Weighted cluster bounds for the depleted Kondo model on a chain with four-rings, hexagons and four sites per cell at n = 5/4

Spin-½ electrons move on an infinite one-dimensional lattice with sites A, B, C and D in each cell. Each site i of kind C or D also has a localized spin ½, labelled i′. Each cell's bonds, with the far end's cell offset in brackets, are of six types:
  α: A–D
  β: B–C
  γ: B–D
  δ: A–C(1)
  ζ: C–A(1)
  θ: D–B(1)
Each site has three bonds.

  H = −Σ_bonds t T_ij + Σ_sites J_K S_i·S_i′,

with T_ij = Σ_σ (c†_iσ c_jσ + h.c.), n_i = n_i↑ + n_i↓ and S_i the spin at i. Here t = 1; J_K = 0 on A and B; J_K = 1 on C and D. There are n = 5/4 electrons per site, or 5 per cell, and e is the ground-state energy per site. How well do clusters of 2 to 6 sites, and stars, bound e from below?

Bounds are rounded outwards (lower ones down, upper ones up), and levels are rounded down unless marked “about”. Unless stated otherwise, gaps and percentages come from the printed numbers.

Single bonds. Sharing each site's terms equally among its bonds writes H − μ Σ n_i, with μ = 2.6, as a sum of two-site operators h.
  α, 1 per cell (1 = A, 2 = D): h = −T_12 + (1/3) S_2·S_2′ − (13/15)(n_1 + n_2). Its lowest level, with two electrons, is −3.7391.
  β, 1 per cell (1 = B, 2 = C): the same h as α.
  γ, 1 per cell (1 = B, 2 = D): the same h as α.
  δ, 1 per cell (1 = A, 2 = C): the same h as α.
  ζ, 1 per cell (1 = C, 2 = A): h = −T_12 + (1/3) S_1·S_1′ − (13/15)(n_1 + n_2). Its lowest level, with two electrons, is −3.7391.
  θ, 1 per cell (1 = D, 2 = B): the same h as ζ.
A cell has ⟨Σ n_i⟩ = 5, so e ≥ [−3.7391 − 3.7391 − 3.7391 − 3.7391 − 3.7391 − 3.7391 + 2.6 × 5]/4 ≥ −2.3587.

Stars. Give each site its own terms, with μ = 0.5, and half of each of its bonds. Its neighbours then enter through a single orbital 2, with hopping ½√(Σt²).
  A: Σt² = 3 × 1², so h = −√0.75 T_12 − 0.5 n_1, with lowest level −0.5 − 0.5√13 ≥ −2.3028 at N = 2.
  B: Σt² = 3 × 1², so h = −√0.75 T_12 − 0.5 n_1, with lowest level −0.5 − 0.5√13 ≥ −2.3028 at N = 2.
  C: Σt² = 3 × 1², so h = −√0.75 T_12 + S_1·S_1′ − 0.5 n_1, with lowest level −2.3676 at N = 2.
  D: Σt² = 3 × 1², so h = −√0.75 T_12 + S_1·S_1′ − 0.5 n_1, with lowest level −2.3676 at N = 2.
So e ≥ [−2.3028 − 2.3028 − 2.3676 − 2.3676 + 0.5 × 5]/4 = −1.7102.

Upper bounds come from trial states. Uncorrelated sites, filled at random so as to minimize just the on-site terms, have energy −0.375. A Fermi sea among frozen local spins (hardly any net spin) gives e ≤ −1.3869. Matrix-product states of bond dimension 16, 40 and 100 give e ≤ −1.3036, −1.3661 and −1.3998. A gap is the distance from a lower bound to −1.3998, relative to the energy −0.375 + 1.3998 = 1.0248 gained over the uncorrelated sites.

Anderson's clusters. Averaging a ground state over the lattice's symmetries keeps its energy and gives equivalent terms equal means. So if a cluster operator h has the same total coefficient, for each type of term, as one cell of H − μ Σ n_i, then 4e − 5μ = ⟨h⟩, which is at least the lowest level λ of h over all sectors of particle number and Sᶻ. Each bound has its own best μ, and a cluster's means refer to a mixture of the lowest states of h with the right density. Several clusters (I, II, …) may share h, and then their λ add. In equal sharing, each of them counts once for every symmetric copy that it has per cell. The table gives the lower bound on e when each total is shared equally, and when the shares are optimized. Sites are named by position, so B1 is site B of cell 1.
row | sites | shape | bonds | largest sector | equal weights | optimized | gap | seconds
(a) | A0 B0 D0; D0 B1 C1; A0 C1 A2 | path; path; path | 1α 1γ; 1β 1θ; 1δ 1ζ | 28 | −2.1679 | −2.0978 | 68% | 0.2
(b) | A0 D0 B1 C1; B0 C0 D0 A1; A0 B0 D0 B1 | 4-ring; path; star | 1α 1β 1δ 1θ; 1β 1γ 1ζ; 1α 1γ 1θ | 104 | −1.9436 | −1.8021 | 39% | 0.7
(c) | A0 B0 D0 B1 C1; B0 C0 D0 A1 D1; A0 B1 C1 A2 C3 | 4-ring, one dangling site; path; tree | 1α 1β 1γ 1δ 1θ; 1α 1β 1γ 1ζ; 1β 2δ 1ζ | 650 | −1.8698 | −1.6608 | 25% | 4
(d) | A0 B0 D0 B1 C1; D0 B1 C1 D1 A2; A0 C1 A2 D2 C3 | 4-ring, one dangling site; tree; tree | 1α 1β 1γ 1δ 1θ; 1β 1γ 1ζ 1θ; 1α 2δ 1ζ | 650 | −1.8302 | −1.6729 | 27% | 5
(e) | A0 D0 B1 C1 D1 A2; C0 A1 B1 D1 B2 C2 | 4-ring, two dangling sites; 4-ring, two dangling sites | 1α 1β 1γ 1δ 1ζ 1θ; 1α 1β 1γ 1δ 1ζ 1θ | 2136 | −1.6635 | −1.5923 | 19% | 9
Optimized, (c) with 5 sites beats every equal-weight row.

Number the sites as listed, from 1. Row (a) has bonds α 13, γ 23 in I, β 23, θ 12 in II and δ 12, ζ 23 in III. Its optimized weights, at μ = 0.61, round to
  h on I = −T_13 − T_23 + S_3·S_3′ − 0.09 n_1 + 0.09 n_2 − 0.58 n_3.
  h on II = −T_23 − T_12 − 0.7 n_2 + 0.03 n_3 − 0.03 n_1.
  h on III = −T_12 − T_23 + S_2·S_2′ − 0.26 n_1 − 0.26 n_3 − 0.64 n_2.
With 0, 1, 2, … electrons the lowest levels are about 0.00, −2.23, −3.509, −3.515, −3.513, −2.66, −1.16 on I; 0.00, −1.81, −3.614, −3.614, −3.615, −2.51, −1.40 on II; 0.00, −2.35, −3.79, −4.05, −4.313, −3.67, −2.32 on III. The proved minima give e ≥ [−3.5155 − 3.6148 − 4.3127 + 0.61 × 5]/4 ≥ −2.0983. A separate certificate, not shown, has less rounded coefficients, and its own minima over all particle numbers give −2.0978.

Row (c) has bonds α 13, β 45, γ 23, δ 15, θ 34 in I, α 45, β 12, γ 13, ζ 24 in II and β 23, δ 13 45, ζ 34 in III. In its certificate, at μ = 0.55, h is the sum over rows of the coefficient times the average of the operators.
operators | equal share | mean at equal shares (uncertified) | optimized coefficient, rounded
T_ij on α bonds, total −1:
  I: T_13 | 1/2 | 0.42 | −0.99
  II: T_45 | 1/2 | 1.41 | −0.01
T_ij on β bonds, total −1:
  I: T_45 | 1/3 | 0.44 | −0.5
  II: T_12 | 1/3 | 0.91 | −0.02
  III: T_23 | 1/3 | 1.04 | −0.48
T_ij on γ bonds, total −1:
  I: T_23 | 1/2 | 1.15 | −0.99
  II: T_13 | 1/2 | 1.67 | −0.01
T_ij on δ bonds, total −1:
  I: T_15 | 1/3 | 1.52 | −0.46
  III: T_13 | 1/3 | 1.04 | −0.36
  III: T_45 | 1/3 | 1.16 | −0.18
T_ij on ζ bonds, total −1:
  II: T_24 | 1/2 | 1.30 | −0.03
  III: T_34 | 1/2 | 1.24 | −0.97
S_i·S_i′ on C, total 1:
  I: S_5·S_5′ | 1/4 | −0.14 | 0.14
  II: S_2·S_2′ | 1/4 | −0.06 | 0.02
  III: S_3·S_3′ | 1/4 | −0.05 | 0.84
  III: S_5·S_5′ | 1/4 | −0.40 | 0
S_i·S_i′ on D, total 1:
  I: S_3·S_3′ | 1/3 | −0.04 | 1
  II: S_3·S_3′ | 1/3 | −0.15 | 0
  II: S_5·S_5′ | 1/3 | −0.16 | 0
n_i on A, total −0.55:
  I: n_1 | 1/4 | 1.33 | 0.03
  II: n_4 | 1/4 | 1.03 | −0.03
  III: n_1 | 1/4 | 1.66 | 0
  III: n_4 | 1/4 | 1.22 | −0.55
n_i on B, total −0.55:
  I: n_2 | 1/4 | 1.32 | −0.46
  I: n_4 | 1/4 | 1.32 | −0.07
  II: n_1 | 1/4 | 1.01 | −0.02
  III: n_2 | 1/4 | 1.66 | 0
n_i on C, total −0.55:
  I: n_5 | 1/4 | 1.00 | −0.13
  II: n_2 | 1/4 | 1.35 | −0.01
  III: n_3 | 1/4 | 1.03 | −0.35
  III: n_5 | 1/4 | 1.22 | −0.06
n_i on D, total −0.55:
  I: n_3 | 1/3 | 1.02 | −0.54
  II: n_3 | 1/3 | 1.22 | −0.01
  II: n_5 | 1/3 | 1.40 | 0
The terms that leave no choice add −T_34 on I.
The levels are about 0.00, −2.58, −4.35, −5.02, −5.601, −5.622, −5.638, −5.638, −5.43, −4.19, −2.34 on I; 0.00, −0.06, −0.11, −0.143, −0.170, −0.179, −0.184, −0.184, −0.182, −0.170, −0.140 on II; 0.00, −1.89, −3.13, −3.41, −3.575, −3.576, −3.577, −3.577, −3.577, −3.07, −1.92 on III. The proved minima give e ≥ [−5.6377 − 0.1845 − 3.5770 + 0.55 × 5]/4 = −1.6623. A separate certificate with less rounded coefficients gives −1.6608. Equal weights let ⟨T_45⟩ in II exceed ⟨T_13⟩ in I by 0.99, and the optimum brings both to about 1.05.

Reweighting (c) gains 0.2090, or 44% of its gap at equal weights. By the unrounded bounds of separate runs, reweighting only T_ij gives 29% of that gain, only n_i gives 28% and only S_i·S_i′ gives 7%. Reweighting all but T_ij gives 42%, all but n_i gives 70% and all but S_i·S_i′ gives 59%.

The gap 0.2610 of (c) splits among the terms of H by the difference of their uncertified means:
term | coefficient per site | mean in the bound | in the best trial state | part of the gap
T_ij on α bonds | −0.25 | 1.049 | 0.938 | 0.028
T_ij on β bonds | −0.25 | 1.094 | 0.872 | 0.056
T_ij on γ bonds | −0.25 | 1.200 | 0.904 | 0.074
T_ij on δ bonds | −0.25 | 0.820 | 0.774 | 0.012
T_ij on ζ bonds | −0.25 | 1.350 | 0.822 | 0.132
T_ij on θ bonds | −0.25 | 0.879 | 0.820 | 0.015
S_i·S_i′ on C | 0.25 | −0.109 | −0.259 | −0.038
S_i·S_i′ on D | 0.25 | −0.141 | −0.212 | −0.018

Result: −1.5923 ≤ e ≤ −1.3998, a gap of 19%. The lower bound comes from row (e), by a separate certificate that is not shown. The best mean-field energy found, −1.3869, is too high by 0.0129 to 0.2054.